Rydberg blockade on a 7×5 array, at detuning Δ = 6

35 atoms sit on a square grid of spacing 1:
  1  2  3  4  5
  6  7  8  9 10
 11 12 13 14 15
 16 17 18 19 20
 21 22 23 24 25
 26 27 28 29 30
 31 32 33 34 35
A radius of 2.1 blockades 152 pairs. No such pair may be doubly excited. In units of half the Rabi frequency, H = −Σ σˣᵢ − Δk on the allowed configurations, where k counts excited atoms and Δ = 6. Bound the lowest energy E₀.

Bounds, including those on Hψ/ψ, ⟨k⟩ and the cliques' levels, are rounded outwards (lower ones down, upper ones up) unless marked ≈. Widths come from the printed bounds.

Keeping the blockade only inside the cliques {1,2,3,7}, {4,8,9,10,14}, {5,15}, {6,11,12,16}, {13,17,18,19,23}, {20,24,25,30}, {21,31}, {22,26,27,28,32}, {29,33,34,35} enlarges the space, which can only lower the energy. Each clique is then a superatom whose drive grows as √size, with lowest level −(6 + √(36 + 4×5))/2 > −6.742, −(6 + √(36 + 4×4))/2 > −6.606 and −(6 + √(36 + 4×2))/2 > −6.317, so E₀ ≥ −3×6.742 − 4×6.606 − 2×6.317 = −59.284.

Off-diagonal elements are ≤ 0, so E₀ ≥ min Hψ/ψ for any ψ > 0 (Barta). The N(k) configurations with k excitations leave at most F(k) atoms free to be excited. Take ψ = 1.5ᵏ. Then Hψ/ψ (last column) is lowest for an excited set that leaves the most free:
k | N | such a set | its free atoms | F | −k/1.5 − 6k − 1.5F ≥
0 | 1 | {} | {1…35} | 35 | −52.5
1 | 35 | {1} | {4,5,8,9,10,12…35} | 29 | −50.17
2 | 443 | {1,5} | {8,12,13,14,16…35} | 24 | −49.34
3 | 2561 | {1,5,8} | {16,17,19…35} | 19 | −48.5
4 | 7052 | {1,5,8,16} | {19,20,23,24,25,27…35} | 14 | −47.67
5 | 8810 | {1,5,8,16,31} | {19,20,23,24,25,28,29,30,34,35} | 10 | −48.34
6 | 4329 | {1,4,12,15,24,35} | {21,26,27,31,32} | 5 | −47.5
7 | 609 | {1,5,8,16,20,23,31} | {34,35} | 2 | −49.67
8 | 11 | {1,4,12,15,21,24,32,35} | {} | 0 | −53.34
So this ψ gives E₀ ≥ −53.34. From above, ψ = 40ᵏ weights the rows by N×1600ᵏ, mostly k = 7 (3.3%) and k = 8 (96.6%). The unrounded weights give ⟨k⟩ ≥ 7.966, so E₀ ≤ −(6 + 2/40)⟨k⟩ ≤ −48.19.

Now let ψ be any function of k. Barta gives E₀ ≥ −50.8 if every ratio r(k) = ψ(k+1)/ψ(k) has F(k)r(k) ≤ 50.8 − 6k − k/r(k−1). Rounding each down:
  r(0) = 50.8/35 → 1.451
  r(1) = (50.8 − 6 − 1/1.451)/29 → 1.521
  r(2) = (50.8 − 12 − 2/1.521)/24 → 1.561
  r(3) = (50.8 − 18 − 3/1.561)/19 → 1.625
  r(4) = (50.8 − 24 − 4/1.625)/14 → 1.738
  r(5) = (50.8 − 30 − 5/1.738)/10 → 1.792
  r(6) = (50.8 − 36 − 6/1.792)/5 → 2.29
  r(7) = (50.8 − 42 − 7/2.29)/2 → 2.871
and finally 50.8 − 48 − 8/2.871 ≈ 0.014 ≥ 0. This is a tridiagonal eigenproblem with squared off-diagonals (k+1)F(k) = 35, 58, 72, 76, 70, 60, 35, 16. Rayleigh's upper bound replaces F(k) by its mean (k+1)N(k+1)/N(k), giving 35, 2²×443/35 ≈ 50.6, 3²×2561/443 ≈ 52.0, 4²×7052/2561 ≈ 44.1, 5²×8810/7052 ≈ 31.2, 6²×4329/8810 ≈ 17.7, 7²×609/4329 ≈ 6.89, 8²×11/609 ≈ 1.16.

Or each excited atom brings its own factor:
atoms | neighbours | factor | true occupation ≈
1, 5, 31, 35 | 1: {2,3,6,7,11} | 2.75 | 0.94
2, 4, 32, 34 | 2: {1,3,4,6,7,8,12} | 2 | 0.03
6, 10, 26, 30 | 6: {1,2,7,8,11,12,16} | 0.69 | <0.0001
3, 33 | 3: {1,2,4,5,7,8,9,13} | 0.69 | <0.0001
11, 15, 21, 25 | 11: {1,6,7,12,13,16,17,21} | 1.81 | <0.0001
16, 20 | 16: {6,11,12,17,18,21,22,26} | 2 | 0.90
7, 9, 27, 29 | 7: {1,2,3,6,8,9,11,12,13,17} | 0.3 | <0.0001
8, 28 | 8: {2,3,4,6,7,9,10,12,13,14,18} | 1.92 | 0.72
12, 14, 22, 24 | 12: {2,6,7,8,11,13,14,16,17,18,22} | 1.79 | <0.0001
17, 19 | 17: {7,11,12,13,16,18,19,21,22,23,27} | 1.06 | 0.07
13, 23 | 13: {3,7,8,9,11,12,14,15,17,18,19,23} | 1.2 | 0.24
18 | 18: {8,12,13,14,16,17,19,20,22,23,24,28} | 0.81 | <0.0001
Of the 23,851 configurations, none is worse than the first of these three:
  {4,7,15,18,21,29,32} excited, none free: −42 − 2/2 − 2/0.3 − 2/1.81 − 1/0.81 ≥ −52.007
  {3,6,10,18,21,29,32} excited, none free: −42 − 3/0.69 − 1/0.81 − 1/1.81 − 1/0.3 − 1/2 ≥ −51.969
  {2,5,11,14,22,25,31,34} excited, none free: −48 − 2/2 − 2/2.75 − 2/1.81 − 2/1.79 ≥ −51.950
So E₀ ≥ −52.007, against −53.34 with one factor.

Barta's and Rayleigh's bounds, each optimized separately, with parameters counted after symmetry and widths relative to the 1.6619 that driving provably gains below −48:
  ψ(k), from the two tridiagonal eigenvalues (8 parameters): [−50.7913, −48.2068], 156%
  a factor per excited atom (12 parameters, 0.3 s): [−51.9440, −49.6021], 141%
  × a function of k (19 parameters, 0.7 s): [−50.4277, −49.6023], 50%
  × a factor per free atom (31 parameters, 2 s): [−49.7326, −49.6561], 4.6%
  × pair factors at distance 2 in the blockade graph (91 parameters, 13 s): [−49.6931, −49.6576], 2.1%
  eigenvector (all 23,851 configurations): [−49.6620, −49.6619]

With 91 parameters, the ψ found by minimizing ⟨H⟩ has min Hψ/ψ ≈ −136.02, while Barta's best ψ has ⟨H⟩ ≈ −49.6427.

Eigenvectors also give E₀ ≥ −47.73 at Δ = 5.75 and −51.5991 at 6.25. By concavity in Δ, the ground state's ⟨k⟩ lies between 4(49.6619 − 47.73) = 7.7276 and 4(51.5991 − 49.6619) = 7.7488. So a measurement finds one of the 11 maximum independent sets with probability ≥ ⟨k⟩ − 7 ≥ 0.7276 (numerically 0.77).